Quantum Max Cut on a triangle-free graph with 13 vertices and 18 edges

On 13 qubits, hᵢⱼ = (1 − SWAPᵢⱼ)/2 projects on a singlet. Bound the top eigenvalue λ of Σ hᵢⱼ over the 18 edges 1–2, 1–5, 2–3, 2–8, 2–9, 2–12, 3–4, 4–5, 5–6, 5–9, 5–10, 6–7, 7–8, 7–9, 7–11, 7–13, 10–11, 12–13.

Bounds are rounded outwards (lower ones down, upper ones up). Percentages come from the printed bounds, and the share of λ that the matching achieves is rounded down.

Any state's score bounds λ from below. A maximum cut, {1,3,4,6,8…13} | {2,5,7}, misses 3–4, 10–11, 12–13, and scores 15/2 as a product state. Singlets on the matching 2–9, 3–4, 5–6, 7–8, 10–11, 12–13 leave 1/4 on the other edges, and score 6 + 12/4 = 9.

From above, a star of d edges has Σh ≤ (d+1)/2, so the positive parts of 2⟨h⟩ − 1 form a fractional matching. Its dual, yᵢ + yⱼ ≥ 1 with y = 1 on {2,3,5,7,11,12} (0 elsewhere), gives λ ≤ (18 + 6)/2 = 12.

Squares of Hermitian operators are nonnegative, and expand by h² = h and {hᵢⱼ, hᵢₖ} = (hᵢⱼ + hᵢₖ − hⱼₖ)/2. Images are under the 6 symmetries generated by (2 5)(3 4)(6 8)(10 12)(11 13) and (1 6 8)(2 5 7)(3 10 13)(4 11 12).
  (8 − 3(h₁,₂ + h₂,₈ + h₂,₉) − 2(h₂,₃ + h₂,₁₂))² = 64 − 24(h₁,₂ + h₂,₈ + h₂,₉) − 17(h₂,₃ + h₂,₁₂) − 3(h₁,₃ + h₁,₁₂ + h₃,₈ + h₃,₉ + h₈,₁₂ + h₉,₁₂) − 4.5(h₁,₈ + h₁,₉ + h₈,₉) − 2h₃,₁₂, weight 12, 3 images
  (5 − 2h₂,₃ − 4h₃,₄)² = 25 − 12h₂,₃ − 20h₃,₄ − 4h₂,₄, weight 7, 6 images
The weighted sum is ≥ 0, with constant 3×12×64 + 6×7×25 = 3354. Dropping non-edges, each coefficient of −h should reach 288:
  1–2, 1–5, 2–8, 5–6, 6–7, 7–8: 12×24 = 288
  2–3, 2–12, 4–5, 5–10, 7–11, 7–13: 12×17 + 7×12 = 288
  2–9, 5–9, 7–9: 12×24 = 288
  3–4, 10–11, 12–13: 2×7×20 = 280, short by 8 each
Since h ≤ 1, λ ≤ (3354 + 24)/288 < 11.7292.

Diagonalization certifies 10.6507 ≤ λ ≤ 10.6508. Measured from the lower end, the stars are 13% off and these squares 10%. At level k of a hierarchy, a semidefinite program finds the best sum of squares of degree-k polynomials in Paulis or swaps:
  Pauli level 1 (17 moments): λ ≤ 15.4530, 45% off
  swap level 1 (397 moments, 0.1 s): λ ≤ 10.8256, 1.6% off
  Pauli level 2 (397 moments, 0.3 s): λ ≤ 10.7360, 0.80% off
  swap level 1 plus products of two edges (1439 moments, 3 s): λ ≤ 10.6551, 0.041% off

Uncertified ⟨h⟩ at swap level 1 (in brackets, the top eigenstate), for one edge of each symmetry class: 0.63 (0.64) on 1–2, 0.42 (0.34) on 2–3, 0.58 (0.61) on 2–9, 0.92 (0.97) on 3–4.

Total spin 13/2 scores 0. For each lower total spin S, the top eigenvalue, and its bound from swap level 1 with ⟨hS²⟩ = S(S+1)⟨h⟩ imposed:
  S = 11/2, irrep [12,1], dimension 13 − 1 = 12: x/2 ≈ 3.459, where x³ − 11x² + 32x − 26 = 0; bound 3.460
  S = 9/2, irrep [11,2], dimension 78 − 13 = 65: 6.427; bound 6.580
  S = 7/2, irrep [10,3], dimension 286 − 78 = 208: 9.025; bound 9.107
  S = 5/2, irrep [9,4], dimension 715 − 286 = 429: 9.661; bound 9.980
  S = 3/2, irrep [8,5], dimension 1287 − 715 = 572: 10.184; bound 10.630
  S = 1/2, irrep [7,6], dimension 1716 − 1287 = 429: 10.651; bound 10.776
Only S = 1/2 has a bound reaching λ.

By the printed squares alone, the matching achieves 9/11.7292 ≥ 76.7% of λ.